A moment hierarchy for spins 1 on a cuboctahedron with capped triangles

All 20 sites have spin s = 1. H = Σ J Sᵢ·Sⱼ over 48 bonds:
J = 1 on the path 1–2–…–20, 1–13, 1–14, 2–4, 2–13, 2–14, 2–19, 3–19, 4–6, 4–11, 4–19, 5–11, 6–8, 6–11, 6–20, 7–20, 8–10, 8–15, 8–20, 9–15, 10–12, 10–13, 10–15, 11–13, 14–16, 14–17, 15–17, 17–19, 17–20, 18–20
It has 3.5×10⁹ states and 48 site symmetries. Enclose its ground-state energy E₀.

Bounds are rounded outwards (lower ones down, upper ones up). Gaps and percentages come from the printed bounds.

Luttinger–Tisza. As a matrix, J + diag(μ) ⪰ 0 for μ = 1 on {1,3,5,7,9,12,16,18} and 2 on {2,4,6,8,10,11,13,14,15,17,19,20}. Then H + ½Σ μSᵢ² is a sum of squares, and E₀ ≥ −½Σ μ s(s+1) = −½(8×1×2 + 12×2×2) ≥ −32.000. With s² instead, unentangled states have ⟨H⟩ ≥ −16.000.

Or split H into solvable pieces and their symmetry images, and add up the minima. S(A) sums the spins on the sites A:
  0.5 S(1,2,13,14)² ≥ 0 [8 images]
Subtract the squares' s(s+1) terms, 16×2 = 32. So E₀ ≥ −32.

From above, couple spins of sizes a and b to c (a ⊗ b → c), step by step. In a coupled state Sᵢ acts as gᵢS(A) (projection theorem), with g = 1 at first. Joining A to B adds the energy K times the product S(A)·S(B), where K = Σ J gᵢgⱼ over the bonds between them:
  Align S(1,11) to 2: g = 1/2.
  Align S(2,17) to 2: g = 1/2.
  Align S(3,6) to 2: g = 1/2.
  Align S(4,7) to 2: g = 1/2.
  Align S(5,13) to 2: g = 1/2.
  Align S(9,20) to 2: g = 1/2.
  Align S(10,16) to 2: g = 1/2.
  Align S(12,15) to 2: g = 1/2.
  Align S(14,19) to 2: g = 1/2.
  S(2,17) with S(14,19), 2 ⊗ 2 → 0: product (0 − 6 − 6)/2 = −6, K = 4×1×(1/2)×(1/2) = 1, energy −6.
  S₈ with S(9,20), 1 ⊗ 2 → 1: product (2 − 2 − 6)/2 = −3, K = 2×1×(1/2) = 1, energy −3; g scales by (2 − 3)/2 = −1/2 and 3/2.
  S(1,11) with S(5,13), 2 ⊗ 2 → 0: product (0 − 6 − 6)/2 = −6, K = 3×1×(1/2)×(1/2) = 0.75, energy −4.5.
  S(10,16) with S(12,15), 2 ⊗ 2 → 0: product (0 − 6 − 6)/2 = −6, K = 3×1×(1/2)×(1/2) = 0.75, energy −4.5.
  S(8,9,20) with S₁₈, 1 ⊗ 1 → 0: product (0 − 2 − 2)/2 = −2, K = 1×(3/4) = 0.75, energy −1.5.
  S(3,6) with S(4,7), 2 ⊗ 2 → 0: product (0 − 6 − 6)/2 = −6, K = 3×1×(1/2)×(1/2) = 0.75, energy −4.5.
So E₀ ≤ −6 − 3 − 3×4.5 − 1.5 = −24, with S = 0.

Matrix-product states of spin 0 keeping 10, 30, 100 and 300 multiplets (37 s) certify E₀ ≤ −24.485, −25.021, −25.262 and −25.318. From below, minimize ⟨H⟩ over moments that obey ⟨O†O⟩ ≥ 0 for O in a growing span of operators, and two commutator conditions that any ground state meets. Quadratics are Sᵢ·Sⱼ, Sᵢ×Sⱼ and the symmetric traceless tensors SᵢᵃSⱼᵇ (also with i = j). Gaps are relative to the best trial energy, −25.318:
  the identity and the 20 spins, which is Luttinger–Tisza with the best μ (10 moments, <0.1 s): E₀ ≥ −32.000, gap 26%
  + quadratics on the 48 bonds (128 moments, 0.1 s): E₀ ≥ −27.611, gap 9.1%
  + quadratics on 144 pairs within distance 2 (434 moments, 0.9 s): E₀ ≥ −27.361, gap 8.1%
  + quadratics on all 190 pairs (474 moments, 1 s): E₀ ≥ −27.325, gap 7.9%
  + ⟨[H, Sᵢ·Sⱼ×Sₖ]⟩ = 0 (474 moments, 1 s): E₀ ≥ −27.315, gap 7.9%
  + ⟨[O†, [H, O]]⟩ ≥ 0 (474 moments, 4 s): E₀ ≥ −26.991, gap 6.6%
  + Sᵢ(Sⱼ·Sₖ) and Sᵢ·Sⱼ×Sₖ on connected sites (3234 moments, 37 s): E₀ ≥ −26.335, gap 4.0%
So −1.3168 ≤ E₀/20 ≤ −1.2659. Entanglement gains at least −16 + 25.318 = 9.318, and the enclosure's width, 1.017, is 11% of that.

The quadratics gain 4.675 in reaching −27.325. That bound falls to −28.375 (22% of the gain lost) without Sᵢ·Sⱼ, falls to −31.044 (80% of the gain lost) without Sᵢ×Sⱼ and falls to −27.329 (under 1% of the gain lost) without the tensors.

Uncertified mean ⟨Sᵢ·Sⱼ⟩ in the last relaxation (trial state in brackets), for 160 of the 190 pairs:
  distance 1: −0.664 (−0.601) on 24 pairs like 1–2, −0.433 (−0.454) on 24 pairs like 2–4
  distance 2: 0.133 (0.186) on 12 pairs like 1–3, 0.152 (0.095) on 48 pairs like 1–4, 0.048 (0.060) on 24 pairs like 2–6, 0.113 (0.168) on 12 pairs like 2–11
  distance 3: −0.379 (−0.394) on 12 pairs like 1–5
  distance 4: −0.214 (−0.572) on 4 pairs like 1–7
The pieces' gap of 26% arises as the trial state's unrounded correlations give 0.5 S(1,2,13,14)² ≈ 0.84 against 0.

With ⟨H⟩ at most the trial energy, quadratics and commutators certify that in any ground state ⟨Sᵢ·Sⱼ⟩, averaged over the 24 pairs like 2–4, is in [−0.665, −0.13], out of [−2, 1]. Likewise S(S+1) ≤ 29.9, so the total spin is at most 4.